Extended Bose–Hubbard model on the kagome bilayer at fixed chemical potential: moment bootstrap

Each site of the infinite kagome bilayer (one layer directly above the other) holds any number of bosons, n = b†b. A site has 4 in-plane bonds and 1 interlayer bond.
H = −Σ_in-plane (b_i†b_j + h.c.) − ½ Σ_interlayer (b_i†b_j + h.c.) + Σ_in-plane n_i n_j + ½ Σ_interlayer n_i n_j + 10 Σ n_i(n_i − 1) − 11 Σ n_i.
Bound e, the lowest energy per site over all particle numbers.

Bounds and proved ranges are rounded outwards (lower ends down, upper ends up). Gaps come from the rounded bounds.

For a first lower bound, dropping (b_i − b_j)†(b_i − b_j) ≥ 0 and n_i n_j ≥ 0 from every bond leaves 10n(n − 1) − (31/2)n on each site. For n = 0, 1, 2, … this convex function starts 0, −31/2, −11, 27/2, so e ≥ −31/2.

Trial states give the upper bounds −8.979 from a mean-field product with ⟨n⟩ = 0.97 and |⟨b⟩| = 0.59; −9.108 from a product of clusters of 3 sites. A pair gas starts from n = 1 everywhere, with energy −8.75. Exciting a bond to the normalized first-order correction to its two sites costs Δ = 19 and 39/2, with matrix element τ = 2 and 1 on in-plane and interlayer bonds. Let ψ be the square root of a distribution that excites disjoint bonds with weight y² each, y = 0.098 and 0.047. As ψ ≥ 0 and no off-diagonal element of H is positive, other hops can be dropped, and a bond that is excited with probability w adds at most w(Δ − 2τ/y). The monomer–dimer recursion gives w ≥ 0.008969 and 0.002048. With 2 and 1/2 bonds per site that adds at most −0.414, so e ≤ −9.164.

The bootstrap works with the moments of a large periodic lattice's ground state, which stays a ground state when averaged over the space group, complex conjugation and the global phase. Let 1 be a neighbour of site 0 across an in-plane bond and 2 be a neighbour across an interlayer bond, and average over the choices. Then
e = −11⟨n⟩ + 10⟨b†²b²⟩ − 4⟨b₀†b₁⟩ − ½⟨b₀†b₂⟩ + 2⟨n₀n₁⟩ + ¼⟨n₀n₂⟩.
Minimizing this under constraints that the ground state obeys gives a lower bound. For any operators O, the matrix ⟨O†O′⟩ is positive (positivity), and ⟨[H, O]⟩ = 0 (stationarity). As no O can lower the energy, the matrix G(O, O′) = ½⟨O†[H, O′] + O′†[H, O]⟩ is positive too (stability). For example,
G(b, b) = 11⟨n⟩ − 20⟨b†²b²⟩ + 4⟨b₀†b₁⟩ + ½⟨b₀†b₂⟩ − 4⟨n₀n₁⟩ − ½⟨n₀n₂⟩
G(b†, b†) = −11 + (67/2)⟨n⟩ + 20⟨b†²b²⟩ − 4⟨b₀†b₁⟩ − ½⟨b₀†b₂⟩ + 4⟨n₀n₁⟩ + ½⟨n₀n₂⟩
G(n, n) = 4⟨b₀†b₁⟩ + ½⟨b₀†b₂⟩
G(b², b²) = 2⟨b†²b²⟩ − 40⟨b†³b³⟩ + 8⟨b₀†²b₀b₁⟩ + ⟨b₀†²b₀b₂⟩ − 8⟨b₀†²b₁†b₀²b₁⟩ − ⟨b₀†²b₂†b₀²b₂⟩
G(b†b², b†b²) = −9⟨b†²b²⟩ − 49⟨b†³b³⟩ − 20⟨b†⁴b⁴⟩ + 8⟨b₀†²b₀b₁⟩ + ⟨b₀†²b₀b₂⟩ − 4⟨b₀†²b₁†b₀²b₁⟩ − ½⟨b₀†²b₂†b₀²b₂⟩ + 4⟨b₀†³b₀²b₁⟩ + ½⟨b₀†³b₀²b₂⟩ − 4⟨b₀†³b₁†b₀³b₁⟩ − ½⟨b₀†³b₂†b₀³b₂⟩
G(b†², b†²) = −4 + 250⟨n⟩ + 238⟨b†²b²⟩ + 40⟨b†³b³⟩ − 16⟨b₀†b₁⟩ − 2⟨b₀†b₂⟩ + 32⟨n₀n₁⟩ + 4⟨n₀n₂⟩ − 8⟨b₀†²b₀b₁⟩ − ⟨b₀†²b₀b₂⟩ + 8⟨b₀†²b₁†b₀²b₁⟩ + ⟨b₀†²b₂†b₀²b₂⟩
G(b, b†b²) = −9⟨b†²b²⟩ − 20⟨b†³b³⟩ + 4⟨b₀†²b₀b₁⟩ + ½⟨b₀†²b₀b₂⟩ − 4⟨b₀†²b₁†b₀²b₁⟩ − ½⟨b₀†²b₂†b₀²b₂⟩

The first rung is positivity for the operators 1, b₀², b₀³, and b, b† and n on site 0 and its 5 neighbours. Later rungs add stationarity and stability, which grow with the moments in use, and these groups of operators with their adjoints (not counting any that the first rung has):
hops (10 operators): b_i†b_j, n_j on bonds at site 0
far (24 operators): b within two steps
cubics (52 operators): b_i, n_i b_i, n_i b_j, b_i†b_j² on the hops' bonds
pairs (21 operators): b_i², b_i b_j there
quartics (31 operators): b_i†²b_i², b_i†²b_i b_j, n_i n_j there
integers: ⟨O†(n₀ − m)(n₀ − m − 1)O′⟩ is positive, for m = 0…3 and O of degree 2 or less
Each dual certificate is checked in interval arithmetic. Its residual is controlled by a priori bounds ⟨b†ᵏbᵏ⟩ ≤ 1.8, 1.4, 0.54, 0.30, … for k = 1, 2, …, which follow from G(bᵏ, bᵏ) ≥ 0.

Each row keeps the earlier constraints. Where there was a choice, the first column shows the gap that each candidate would leave, and the best was taken. Gaps to −9.164 are relative to the size of the best trial state's retained hopping energy, which is 0.776.
gap if added | added | moments | largest matrix | e ≥ | gap | seconds (other candidates excluded)
– | first rung | 13 | 7 | −13.271 | 529% | 0.02
– | stationarity and stability | 42 | 7 | −13.271 | 529% | 0.03
hops 121%, far 529%, cubics 114%, pairs 529%, quartics 527%, integers 527% | cubics | 119 | 32 | −10.052 | 114% | 0.09
hops 79%, far 105%, pairs 105%, quartics 82%, integers 114% | hops | 217 | 32 | −9.780 | 79% | 0.1
far 72%, pairs 76%, quartics 67%, integers 67% | quartics | 1188 | 48 | −9.682 | 67% | 3
far 52%, pairs 64%, integers 63% | far | 1847 | 48 | −9.570 | 52% | 9
pairs 49%, integers 47% | integers | 1847 | 48 | −9.528 | 47% | 8
– | pairs | 1849 | 48 | −9.527 | 47% | 9
The last rung has 95 stationarity equations. Its gap is 98% without stability, 68% without cubics, 63% without far, 59% without hops, 53% without quartics, 49% without integers and still 47% without pairs or without stationarity.

Some optimal moments of the first and last rungs follow. They are uncertified, and quantities at an optimum use their unrounded values. Extremizing a moment on the last rung, with the energy held below the best trial state's, proves a range for it. A dash marks a first-rung moment that isn't in e, or a range that wasn't calculated.
moment | first rung | last rung | proved range
⟨n⟩ | 1.04 | 0.98 | 0.88 to 1.06
⟨b†²b²⟩ | 0.04 | 0.12 | 0.03 to 0.22
⟨b₀†b₁⟩ | 1.04 | 0.46 | 0.17 to 0.58
⟨b₀†b₂⟩ | 1.041 | 0.398 | –
⟨n₀n₁⟩ | 1.083 | 0.935 | –
⟨b†³b³⟩ | – | 0.003 | –
At the last optimum, G(b, b†b²)² ≤ G(b, b) G(b†b², b†b²) reads 0.492² ≤ 6.22 × 0.543. The bounds leave open whether the density is exactly 1. In all, −9.527 ≤ e ≤ −9.164. Fitted to the last rung's moments, the operator A ≈ b₀ + 4.46n₀b₀ − 0.71 Σ_in-plane b_j − 0.32 Σ_interlayer b_j + 0.17n₀ Σ_in-plane b_j + 0.021n₀ Σ_interlayer b_j − 0.18 Σ_in-plane n_j b_j − 0.31 Σ_interlayer n_j b_j has ⟨A†A⟩ = 0.0092 before rounding, against 0.98 for its first term alone, so its square is a nearly tight constraint.

With stationarity, stability, cubics, hops and quartics added, at other chemical potentials:
coefficient of Σ n | e ≥ | trial state's e | ⟨n⟩
−1 | −1.72 | −1.40 | 0.35 to 0.66
−6 | −5.13 | −4.61 | 0.63 to 0.98
−16 | −14.80 | −14.25 | 0.94 to 1.28
−21 | −20.91 | −20.24 | 1.12 to 1.53